The one-dimensional soft-Coulomb model of Li–H

Four electrons on a continuous line repel by w(r) = 1/√(r² + 0.25), in atomic units. Fixed nuclei of charges 3 and 1 at x = −2 and 2 attract each with v(x) = −3/√((x + 2)² + 0.25) − 1/√((x − 2)² + 0.25). E is the lowest singlet, and E′ the lowest triplet. Nuclear repulsion is not included.

Bounds, including those on v, orbital energies and Onsager's cost, are rounded outwards (lower ones down, upper ones up). Gaps and the percentage recovered come from the printed numbers.

Cutting the line at ±17 with Neumann conditions can only lower E, and v ≥ −0.253 outside. With one, two, three or four electrons out there, their repulsion dropped and the rest bounded as below, the energy is at least −9.087 − 0.253 = −9.340, −7.640 − 2 × 0.253 = −8.146, −4.531 − 3 × 0.253 = −5.290 or −4 × 0.253 = −1.012. So a lower bound for |x| < 17 holds on the whole line, up to −9.340.

At the nuclei, v(−2) = −6 − 1/√16.25 = −6.248 and v(2) = −3/√16.25 − 2 = −2.744. Inside the cuts, orbitals 1 to 6 have energies of at least −4.531, −2.318, −1.961, −1.438, −0.995, −0.734. Dropping w gives E ≥ −2 × 4.531 − 2 × 2.318 = −13.698.

Onsager: w is positive definite, so the four electrons with countercharges 1.9 and 0.8 at −2 and 2 have energy ≥ 0, self-terms included. In place of their repulsion, v becomes −1.1/√((x + 2)² + 0.25) − 0.2/√((x − 2)² + 0.25), at a cost of ½(4 + 1.9² + 0.8²)w(0) + 1.52w(4) ≤ 8.628. The new levels inside the cuts give E ≥ −2 × 1.372 − 2 × 0.517 − 8.628 = −12.406, recovering 31% of w's effect (about 4.21).

A preliminary trial state gives E ≤ −9.45. Bazley's inequality w ≥ P[P(w + c)⁻¹P]⁻¹P − c holds for any projection P and shift c > 0. If P keeps the orbital products with energy under the cutoff −9.45 + 6c, all others stay at or above −9.45, and a finite matrix gives the bound. Projected singly, the pairs in the orbitals (1,1,2,2), even or odd under exchange, would trade means for harmonic means:
pair | number | ⟨w⟩ | 1/⟨1/(w + 0.2)⟩ − 0.2
(1,1) even | 1 | 1.463 | 1.332
(1,2) odd | 3 | 0.991 − 0.168 ≈ 0.823 | 0.721
(1,2) even | 1 | 0.991 + 0.168 ≈ 1.159 | 0.944
(2,2) even | 1 | 0.940 | 0.697
First order is about −13.698 + 1.463 + 3 × 0.823 + 1.159 + 0.940 ≈ −7.667. The cutoff −8.25 keeps 347 singlets and gives −9.563. The best trial state's main configurations in the first eight orbitals have these uncertified weights.
orbitals | energy | in that matrix's lowest state | in the best trial state
(1,1,2,3) | −2 × 4.531 − 2.318 − 1.961 = −13.341 | 0.5771 | 0.5630
(1,1,3,3) | −2 × 4.531 − 2 × 1.961 = −12.984 | 0.1981 | 0.2078
(1,1,3,6) | −2 × 4.531 − 1.961 − 0.734 = −11.757 | 0.0490 | 0.0507
(1,1,2,2) | −2 × 4.531 − 2 × 2.318 = −13.698 | 0.0461 | 0.0446
(1,1,2,4) | −2 × 4.531 − 2.318 − 1.438 = −12.818 | 0.0434 | 0.0415
(1,1,3,4) | −2 × 4.531 − 1.961 − 1.438 = −12.461 | 0.0261 | 0.0238
(1,1,3,5) | −2 × 4.531 − 1.961 − 0.995 = −12.018 | 0.0094 | 0.0094
all others | – | 0.0508 | 0.0592

Rayleigh–Ritz with walls at ±17 gives upper bounds, and gaps are relative to w's effect, 4.21.
c | cutoff | Neumann states | lower | upper | gap | time
0.2 | −8.25 | 347 | −9.563 | −9.478 | 2.0% | 0.26 s
0.5 | −6.45 | 1164 | −9.527 | −9.485 | 1.0% | 1.1 s
At the fixed cutoff −8.25, c = 0.01 gives −9.582, c = 0.1 gives −9.572, c = 0.2 gives −9.563 and c = 0.22 gives only the omitted states' −8.25 − 6 × 0.22 = −9.57. Altogether −9.527 ≤ E ≤ −9.485.

The same method encloses the other state.
state | bound without w (inside the cuts) | main orbitals and weight | lower | upper | minus E
lowest triplet | −13.341 | (1,1,2,3), 68% | −9.453 | −9.410 | [0.032, 0.117]

Moving the two nuclei gives:
distance | nuclear repulsion | that plus E | E′ − E (≥ 0 by Lieb–Mattis)
3 | 3w(3) = 0.9864 | [−8.853, −8.789] | [0.091, 0.223]
3.5 | 3w(3.5) = 0.8485 | [−8.826, −8.761] | [0.044, 0.176]
4 | 3w(4) = 0.7442 | [−8.783, −8.740] | [0.032, 0.117]
4.5 | 3w(4.5) = 0.6626 | [−8.786, −8.715] | [0, 0.118]
5.5 | 3w(5.5) = 0.5432 | [−8.764, −8.691] | [0, 0.089]